Effective mass along ∇x from the ground state's density, in a hexagonal lattice with plane group p3

In the infinite continuum, H = −∇² + (∇²√ρ)/√ρ has ground state √ρ, where

ρ = 1 + 0.15 C₁ − 0.15 C₂
C₁ = sin x − sin y − sin(x − y)
C₂ = sin(3x − y) − sin(2x − 3y) − sin(x + 2y)

The coordinates are the phases of the reciprocal basis vectors, in which ∇² = ∂x² + ∂x∂y + ∂y². For small k along ∇x the lowest band is φ|k|². Bound φ = m/m*, which is also a mean-field condensate's superfluid fraction at this density.

Bounds are rounded outwards (lower ones down, upper ones up). Percentages come from the printed numbers.

For periodic u, the state √ρ exp(iκ(x + u)) has energy κ²J, where J = ⟨ρ|∇(x + u)|²⟩ is a mean over the cell. The best u is exact to order κ², so φ = min J. Subdividing the cell proves 0.42 ≤ ρ ≤ 1.58, so φ ≥ 0.42. By Cauchy–Schwarz, any conserved current also gives a lower bound. A uniform one gives φ ≥ 1/⟨1/ρ⟩ ≥ 0.92. At fixed x, ρ averages to 1 + 0.15 sin x, so the best u(x) gives the harmonic mean of that, φ ≤ 0.989.

Any u has a residual r = ∇·ρ∇(x + u), and correcting it would lower J by exactly ⟨r (−∇·ρ∇)⁻¹ r⟩. Replacing ρ there by its extremes puts the minimum between J − R/0.42 and J − R/1.58, where R = ⟨r (−∇²)⁻¹ r⟩. These 34 waves are needed, with −∇²f = tf:

wave | t | mean square
f₁ = cos x | 1 | 1/2
f₂ = cos(x − y) | 1 | 1/2
f₃ = cos y | 1 | 1/2
f₄ = cos(3x − y) | 7 | 1/2
f₅ = cos(2x − 3y) | 7 | 1/2
f₆ = cos(x + 2y) | 7 | 1/2
f₇ = sin x | 1 | 1/2
f₈ = sin(x − y) | 1 | 1/2
f₉ = sin y | 1 | 1/2
f₁₀ = sin(2x − y) | 3 | 1/2
f₁₁ = sin(x + y) | 3 | 1/2
f₁₂ = sin(x − 2y) | 3 | 1/2
f₁₃ = sin 2x | 4 | 1/2
f₁₄ = sin(2x − 2y) | 4 | 1/2
f₁₅ = sin 2y | 4 | 1/2
f₁₆ = sin(3x − y) | 7 | 1/2
f₁₇ = sin(3x − 2y) | 7 | 1/2
f₁₈ = sin(2x + y) | 7 | 1/2
f₁₉ = sin(2x − 3y) | 7 | 1/2
f₂₀ = sin(x + 2y) | 7 | 1/2
f₂₁ = sin(x − 3y) | 7 | 1/2
f₂₂ = sin 3x | 9 | 1/2
f₂₃ = sin(3x − 3y) | 9 | 1/2
f₂₄ = sin 3y | 9 | 1/2
f₂₅ = sin(4x − 2y) | 12 | 1/2
f₂₆ = sin(2x + 2y) | 12 | 1/2
f₂₇ = sin(4x − y) | 13 | 1/2
f₂₈ = sin(3x − 4y) | 13 | 1/2
f₂₉ = sin(x + 3y) | 13 | 1/2
f₃₀ = sin(5x − 4y) | 21 | 1/2
f₃₁ = sin(4x + y) | 21 | 1/2
f₃₂ = sin(x − 5y) | 21 | 1/2
f₃₃ = sin(6x − 2y) | 28 | 1/2
f₃₄ = sin(2x + 4y) | 28 | 1/2

∇x·∇C₁ = f₁ − 0.5 f₂ − 0.5 f₃ and ∇x·∇C₂ = 2.5 f₄ − 0.5 f₅ − 2 f₆. So u = 0 has r = 0.15 f₁ − 0.075 f₂ − 0.075 f₃ − 0.375 f₄ + 0.075 f₅ + 0.3 f₆ and R = 0.15²×(1/2)/1 + 0.075²×(1/2)/1 + 0.075²×(1/2)/1 + 0.375²×(1/2)/7 + 0.075²×(1/2)/7 + 0.3²×(1/2)/7 ≈ 0.03375, giving 0.919 ≤ φ ≤ 0.979, which gains nothing from below. Next vary u in f₁, f₂, f₄ and f₆.

−∇·(C₁∇f₁) = (1/4) f₈ + (1/4) f₉ − (3/4) f₁₀ − (3/4) f₁₁ + f₁₃
−∇·(C₂∇f₁) = −(3/4) f₁₀ + (1/2) f₁₅ − (1/4) f₂₁ − (3/4) f₂₃ − (3/2) f₂₆ + (7/4) f₂₇
−∇·(C₁∇f₂) = −(1/4) f₇ + (1/4) f₉ + (3/4) f₁₀ + (3/4) f₁₂ − f₁₄
−∇·(C₂∇f₂) = (3/4) f₁₂ − (1/2) f₁₃ − (1/4) f₁₈ − (3/4) f₂₄ + (3/2) f₂₅ − (7/4) f₂₈
−∇·(C₁∇f₄) = −(9/4) f₁₀ + (5/2) f₁₃ + (13/4) f₁₇ − (15/4) f₂₂ − (9/2) f₂₅ + (19/4) f₂₇
−∇·(C₂∇f₄) = (7/4) f₁₉ + (7/4) f₂₀ − (21/4) f₃₀ − (21/4) f₃₁ + 7 f₃₃
−∇·(C₁∇f₆) = (9/4) f₁₁ − (5/2) f₁₅ − (13/4) f₁₈ + (15/4) f₂₄ + (9/2) f₂₆ − (19/4) f₂₉
−∇·(C₂∇f₆) = −(7/4) f₁₆ + (7/4) f₁₉ + (21/4) f₃₁ − (21/4) f₃₂ − 7 f₃₄

With coefficients c₁, c₂, c₄ and c₆, J = 1 − 0.15 c₁ + 0.075 c₂ + 0.375 c₄ − 0.3 c₆ + 0.5 c₁² + 0.5 c₂² + 3.5 c₄² + 3.5 c₆². Near its minimum, u = 0.15 f₁ − 0.07 f₂ − 0.05 f₄ + 0.04 f₆ has J ≈ 0.96955 and
r = −0.005 f₂ − 0.075 f₃ − 0.025 f₄ + 0.075 f₅ + 0.02 f₆ − 0.002625 f₇ − 0.005625 f₈ − 0.003 f₉ − 0.009 f₁₀ + 0.003375 f₁₁ + 0.0015 f₁₃ − 0.0105 f₁₄ + 0.02625 f₁₅ − 0.0105 f₁₆ + 0.024375 f₁₇ + 0.022125 f₁₈ − 0.002625 f₁₉ − 0.013125 f₂₀ − 0.005625 f₂₁ − 0.028125 f₂₂ − 0.016875 f₂₃ − 0.014625 f₂₄ − 0.0495 f₂₅ − 0.06075 f₂₆ + 0.075 f₂₇ + 0.018375 f₂₈ + 0.0285 f₂₉ + 0.039375 f₃₀ + 0.070875 f₃₁ − 0.0315 f₃₂ − 0.0525 f₃₃ − 0.042 f₃₄.
Then R ≈ 0.004389 (its largest parts being 64% from f₃, 9.2% from f₅ and 4.9% from f₂₇), so 0.9591 ≤ φ ≤ 0.9668. The best u has the symmetry of ∇x·∇ρ, and all such waves up to a cutoff give:

symmetrized waves in u | J ≤ | φ ≥ | φ ≤ | width/(1 − φ) | time
30 with t ≤ 7 | 0.9661 | 0.9634 | 0.9654 | 5.7% | 1 ms
72 with t ≤ 19 | 0.96519 | 0.96438 | 0.96498 | 1.7% | 1 ms
162 with t ≤ 43 | 0.964803 | 0.964781 | 0.964797 | 0.045% | 7 ms
336 with t ≤ 91 | 0.96479157 | 0.96479132 | 0.96479150 | 0.00051% | 15 ms

So 1.03649337 ≤ m*/m ≤ 1.03649358. Second order in ρ − 1 gives 1 − 0.03375, which is provably too high, by about 4.1% of 1 − φ.

Changing the modulation gives:

ρ | second order | certified φ
1 + 0.075 C₁ − 0.075 C₂ | 0.9916 | [0.9914, 0.9915]
1 − 0.15 C₂ | 0.9831 | [0.9827, 0.9828]
1 + 0.15 C₁ | 0.9831 | [0.9827, 0.9828]